The lowest energy per electron in the attractive Hubbard model on the distorted diamond chain

Spin-½ electrons move on an infinite one-dimensional lattice with sites A, B and C in each cell. Each cell's bonds, with the far end's cell offset in brackets, are of two types:
  α (strong sides): A–B, C–A(1), with t = 1
  β (weak sides): A–C, B–A(1), with t = 0.3
Coordination numbers are 4 for A, and 2 for B and C.

  H = −Σ_bonds t T_ij + Σ_sites U d_i,

with T_ij = Σ_σ (c†_iσ c_jσ + h.c.), n_i = n_i↑ + n_i↓ and d_i = n_i↑ n_i↓. Here U = −4. What is the least x = x_c for which H + xN ≥ 0 at every electron number N? Then −x_c is the infimum of the energy per electron.

Bounds are rounded outwards (lower ones down, upper ones up), and Lanczos's values of Δ up; a tiny safety margin can shift even round values. Percentages come from the printed bounds.

A lower bound on x_c. A pair of energy Δ shows that x_c ≥ −Δ/2. At wave number k the one-electron levels solve ε³ − (2.18 + 1.2 cos k)ε = 0. Apply 2 c†_A↑ c†_A↓ + c†_B↑ c†_B↓ + c†_C↑ c†_C↓, summed over the cells R with phase exp(ikR) at k = 0, to the empty lattice. Lanczos's recursion from this state has the diagonal elements −4, 0, 0, 0, 0 and squared couplings 6.54, 19081/5450, ≈2.7919, ≈5.3855. Numbers marked ≈ are rounded from exact fractions, which the later steps use. Two vectors give Δ = −2 − √(4 + 6.54) ≤ −5.2465, and further ones −5.3821, −5.3974 and −5.4013.
A larger basis has every configuration, up to translation, that H reaches in a few steps from a pair within one site. With 113 of them, the lowest Δ is about −5.402 at k = 0, −5.393 at π/6, −5.368 at π/3, −5.333 at π/2, −5.295 at 2π/3, −5.265 at 5π/6 and −5.254 at π. At k = 0 the proved bounds are:
steps | configurations | x_c is at least
1 | 11 | 2.6232
2 | 23 | 2.6943
3 | 31 | 2.6999
4 | 41 | 2.7007
6 | 59 | 2.7008
Going on to 113 configurations adds nothing at this precision.
One electron at k = 0 has energy at most −1.8384, so x_c ≥ 1.8384, which is no better.

An upper bound. Spread the terms of one cell of H + xN over equivalent places in a cluster operator h, or in several (I, II, …). The whole is then a positive sum of symmetric copies of these, so if the empty state is lowest in each, it is an exact ground state. The table has the least x for which this was proved, with each type of term's total shared equally and with the shares optimized. In equal sharing, each of several clusters counts once for every symmetric copy that it has per cell. The equivalent sites are B ~ C. Sites are named by position, so B1 is site B of cell 1.
row | sites | bonds | equal weights | optimized | excess over 2.7008 | seconds
(a) | A0 B0; A0 C0 | 1α; 1β | 4.001 | 3.093 | 15% | <0.1
(b) | A0 B0 C0 | 1α 1β | 3.277 | 2.952 | 9.3% | <0.1
(c) | A0 B0 A1 | 1α 1β | 3.262 | 2.878 | 6.6% | <0.1
(d) | A0 B0 C0 A1 | 2α 2β | 2.850 | 2.850 | 5.5% | <0.1
(e) | A0 B0 C0 A1 B1 | 3α 2β | 2.892 | 2.753 | 1.9% | 0.2
(f) | C0 A1 B1 C1 A2 B2 | 4α 2β | 2.786 | 2.738 | 1.4% | 0.3
(g) | A0 B0 C0 A1 B1 C1 | 3α 3β | 3.060 | 2.735 | 1.3% | 0.4
(h) | A0 B0 C0 A1 B1 C1 A2 | 4α 4β | 2.972 | 2.715 | 0.53% | 0.8

Row (a), with sites numbered from 1 as listed, has bonds α 12 in I and β 12 in II. At x = 3.1, take
  h on I = −2 T_12 − 3.674 d_1 − 5.557 d_2 + 2.681 n_1 + 4.467 n_2.
  h on II = −0.6 T_12 − 0.326 d_1 − 2.443 d_2 + 0.419 n_1 + 1.733 n_2.
With 1, 2, … electrons the lowest levels are all positive: about 1.38, 0.009, 4.11, 5.07 on I; 0.19, 0.009, 1.12, 1.54 on II. So x_c ≤ 3.1. The table's 3.093 has a separate certificate, not shown, with less rounded coefficients.

Row (b) has bonds α 12, β 13. At x = 2.96, take
  h = −2 T_12 − 0.6 T_13 − 4 d_1 − 8.099 d_2 + 0.099 d_3 + 2.96 n_1 + 5.522 n_2 + 0.398 n_3.
The levels are all positive: about 0.22, 0.02, 0.60, 1.17, 4.83, 5.76. So x_c ≤ 2.96. The table's 2.952 has a separate certificate.

Row (d) has bonds α 12 34, β 13 24. At x = 2.85, take
  h = −2(T_12 + T_34)/2 − 0.6(T_13 + T_24)/2 − 4(d_1 + d_4)/2 − 8(d_2 + d_3)/2 + 2.85(n_1 + n_4)/2 + 5.7(n_2 + n_3)/2.
The levels are all positive: about 0.66, 0.00006, 0.80, 0.25, 2.29, 2.56, 4.63, 5.10. So x_c ≤ 2.85.

Row (e) has bonds α 12 34 45, β 13 24. At x = 2.76, take
  h = −0.167 T_12 − 1.194 T_34 − 0.639 T_45 − 0.29 T_13 − 0.31 T_24 + 0.093 d_1 − 4.093 d_4 − 1.538 d_2 − 5.283 d_3 − 1.179 d_5 + 0.069 n_1 + 2.691 n_4 + 1.001 n_2 + 3.52 n_3 + 0.999 n_5.
The levels are all positive: about 0.004, 0.009, 0.09, 0.20, 0.58, 0.75, 1.63, 1.83, 4.17, 4.56. So x_c ≤ 2.76. The table's 2.753 has a separate certificate.

Row (h) is best, and equal weights reach only 2.786. Result: 2.7008 ≤ x_c ≤ 2.715. So no larger complex can lie more than 0.0142 per electron below the best of the trial states. The upper bound comes from row (h), by a separate certificate that is not shown.